Rydberg blockade on an 11-site patch of the maple-leaf lattice, at detuning Δ = 3

11 atoms sit on a triangular grid of spacing 1 (dots are empty):
   1   2   3
 4   5   6   7
   8   .   9
 .  10  11   .
A radius of 1.3 blockades 18 pairs: 1–2, 1–4, 1–5, 2–3, 2–5, 2–6, 3–6, 3–7, 4–5, 4–8, 5–6, 5–8, 6–7, 6–9, 7–9, 8–10, 9–11, 10–11. No such pair may be doubly excited. In units of half the Rabi frequency, H = −Σ σˣᵢ − Δk on the allowed configurations, where k counts excited atoms and Δ = 3. Bound the lowest energy E₀.

Bounds, including those on Hψ/ψ, ⟨k⟩ and the cliques' levels, are rounded outwards (lower ones down, upper ones up). Widths come from the printed bounds.

Keeping the blockade only inside the cliques {1,4,5}, {2,3,6}, {7,9}, {8,10}, {11} enlarges the space, which can only lower the energy. Each clique is then a superatom whose drive grows as √size, with lowest level −(3 + √(9 + 4×3))/2 > −3.792, −(3 + √(9 + 4×2))/2 > −3.562 and −(3 + √(9 + 4×1))/2 > −3.303, so E₀ ≥ −2×3.792 − 2×3.562 − 3.303 = −18.011.

Off-diagonal elements are ≤ 0, so E₀ ≥ min Hψ/ψ for any ψ > 0 (Barta). The N(k) configurations with k excitations leave at most F(k) atoms free to be excited. Take ψ = 1.27ᵏ. Then Hψ/ψ (last column) is lowest for an excited set that leaves the most free:
k | N | such a set | its free atoms | F | −k/1.27 − 3k − 1.27F ≥
0 | 1 | {} | {1…11} | 11 | −13.97
1 | 11 | {10} | {1…7,9} | 8 | −13.95
2 | 37 | {1,8} | {3,6,7,9,11} | 5 | −13.93
3 | 42 | {1,8,11} | {3,6,7} | 3 | −15.18
4 | 11 | {1,3,8,9} | {} | 0 | −15.15
So this ψ gives E₀ ≥ −15.18. From above, ψ = 2.4ᵏ weights the rows by N×5.76ᵏ ≈ 1, 63.4, 1228, 8026, 12,108. The unrounded weights give ⟨k⟩ ≥ 3.501, so E₀ ≤ −(3 + 2/2.4)⟨k⟩ ≤ −13.42.

Now let ψ be any function of k. Barta gives E₀ ≥ −15 if every ratio r(k) = ψ(k+1)/ψ(k) has F(k)r(k) ≤ 15 − 3k − k/r(k−1). Rounding each down:
  r(0) = 15/11 → 1.363
  r(1) = (15 − 3 − 1/1.363)/8 → 1.408
  r(2) = (15 − 6 − 2/1.408)/5 → 1.515
  r(3) = (15 − 9 − 3/1.515)/3 → 1.339
and finally 15 − 12 − 4/1.339 ≈ 0.013 ≥ 0. This is a tridiagonal eigenproblem with squared off-diagonals (k+1)F(k) = 11, 16, 15, 12. Rayleigh's upper bound replaces F(k) by its mean (k+1)N(k+1)/N(k), giving 11, 2²×37/11 ≈ 13.5, 3²×42/37 ≈ 10.2, 4²×11/42 ≈ 4.19.

Or each excited atom brings its own factor:
atoms | neighbours | factor | true occupation ≈
10, 11 | 10: {8,11} | 1.58 | 0.39
1, 3 | 1: {2,4,5} | 1.34 | 0.53
4, 7 | 4: {1,5,8} | 1.29 | 0.22
8, 9 | 8: {4,5,10} | 1.39 | 0.46
2 | 2: {1,3,5,6} | 1.33 | 0.17
5, 6 | 5: {1,2,4,6,8} | 1.2 | 0.07
Of the 102 configurations, none is worse than the first of these three:
  {2,4,7,10} excited, none free: −12 − 1/1.33 − 2/1.29 − 1/1.58 ≥ −14.936
  {3,5,9,10} excited, none free: −12 − 1/1.34 − 1/1.2 − 1/1.39 − 1/1.58 ≥ −14.932
  {1,3,8,9} excited, none free: −12 − 2/1.34 − 2/1.39 ≥ −14.932
So E₀ ≥ −14.936, against −15.18 with one factor.

Barta's and Rayleigh's bounds, each optimized separately, with parameters counted after symmetry and widths relative to the 1.8947 that driving provably gains below −12:
  ψ(k), from the two tridiagonal eigenvalues (4 parameters): [−14.9920, −13.4891], 79%
  a factor per excited atom (6 parameters): [−14.9325, −13.6802], 66%
  × a function of k (9 parameters): [−14.6803, −13.6881], 52%
  × a factor per free atom (15 parameters): [−14.0706, −13.8671], 11%
  × pair factors at distance 2 in the blockade graph (20 parameters): [−14.0496, −13.8719], 9.4%
  eigenvector (all 102 configurations): [−13.8948, −13.8947]

Eigenvectors also give E₀ ≥ −13.0301 at Δ = 2.75 and −14.7756 at 3.25. By concavity in Δ, the ground state's ⟨k⟩ lies between 4(13.8947 − 13.0301) = 3.4584 and 4(14.7756 − 13.8947) = 3.5236. So a measurement finds one of the 11 maximum independent sets with probability ≥ ⟨k⟩ − 3 ≥ 0.4584 (numerically 0.59).